Thermal magnetization of the spin-½ transverse-field Ising ferromagnet on the chain of linked triangles at T = 5

The infinite chain of linked triangles has sites A, B and C in each cell (x). The bonds are A–B, A–C, A–C(−1), B–C and their translates, where a bare letter means cell 0. Each site has Pauli matrices X, Y, Z, and H is the sum of −XᵢXⱼ over bonds and −(1/2) Zᵢ over sites. Bound ⟨Z₁⟩, where spin 1 is on A, in any equilibrium state at temperature T = 5 that has all of H's symmetries.

Bounds are rounded outwards (lower ones down, upper ones up), unless marked "about". Gaps come from the printed numbers.

In equilibrium no local operator a can lower the free energy, which gives the energy–entropy balance ⟨a†[H,a]⟩/T ≥ ⟨a†a⟩ ln(⟨a†a⟩/⟨aa†⟩). The right side is convex, and so at least its tangent (1 + t)⟨a†a⟩ − c⟨aa†⟩ whenever c ≥ eᵗ.

Number the nearby sites 2 = B, 3 = C, 4 = C(−1). Then [H, X₁] = −iY₁ and [H, Z₁] = 2iY₁X₂ + 2iY₁X₃ + 2iY₁X₄, and so on. Symmetry, with complex conjugation, reduces the averages needed below to m₁ = ⟨Z₁⟩, m₂ = ⟨X₁X₂⟩, m₃ = ⟨X₁X₃⟩ and m₄ = ⟨X₁X₄⟩. Each inequality is scaled to whole numbers.

For a lower bound:
a = X₁ has ⟨a†a⟩ = 1, ⟨aa†⟩ = 1 and ⟨a†[H,a]⟩ = m₁, and with t = 0, c = 1 gives m₁ ≥ 0.
So m₁ ≥ 0.

For an upper bound:
a = X₁ − iY₁ has ⟨a†a⟩ = 2 + 2m₁, ⟨aa†⟩ = 2 − 2m₁ and ⟨a†[H,a]⟩ = 2 + 2m₁ + 2m₂ + 2m₃ + 2m₄, and with t = 1/2, c = 5/3 gives 11 − 89m₁ + 6m₂ + 6m₃ + 6m₄ ≥ 0.
As no m exceeds 1 in size, m₁ ≤ 29/89, about 0.326.

Imposing this for every a on k connected sites, at 12 equally spaced t up to ±0.6875, with stationarity and positive density matrices on k + 1 sites, is a semidefinite program. Gaps are relative to a 14-site cluster's uncertified 0.095.
k | shapes of k sites | unknown averages | m₁ ≥ | m₁ ≤ | gap | time
1 | 2 | 11 | 0.045 | 0.196 | 159% | 0.4 s
2 | 3 | 36 | 0.070 | 0.136 | 69% | 0.4 s
3 | 3 | 177 | 0.083 | 0.113 | 32% | 4 s

At k = 3, the range is [−0.737, 0.695] without the balance inequalities, [0.083, 0.149] with only the negative t, [0.071, 0.113] with only the positive t, and [0.079, 0.113] with four t up to ±0.5625. Leaving out stationarity gives [0.076, 0.118]. At other temperatures, with the t spaced to suit, it is [0.023, 0.026] at T = 20, [0.046, 0.054] at T = 10, [0.131, 0.224] at T = 5/2 and [0.155, 0.325] at T = 5/4.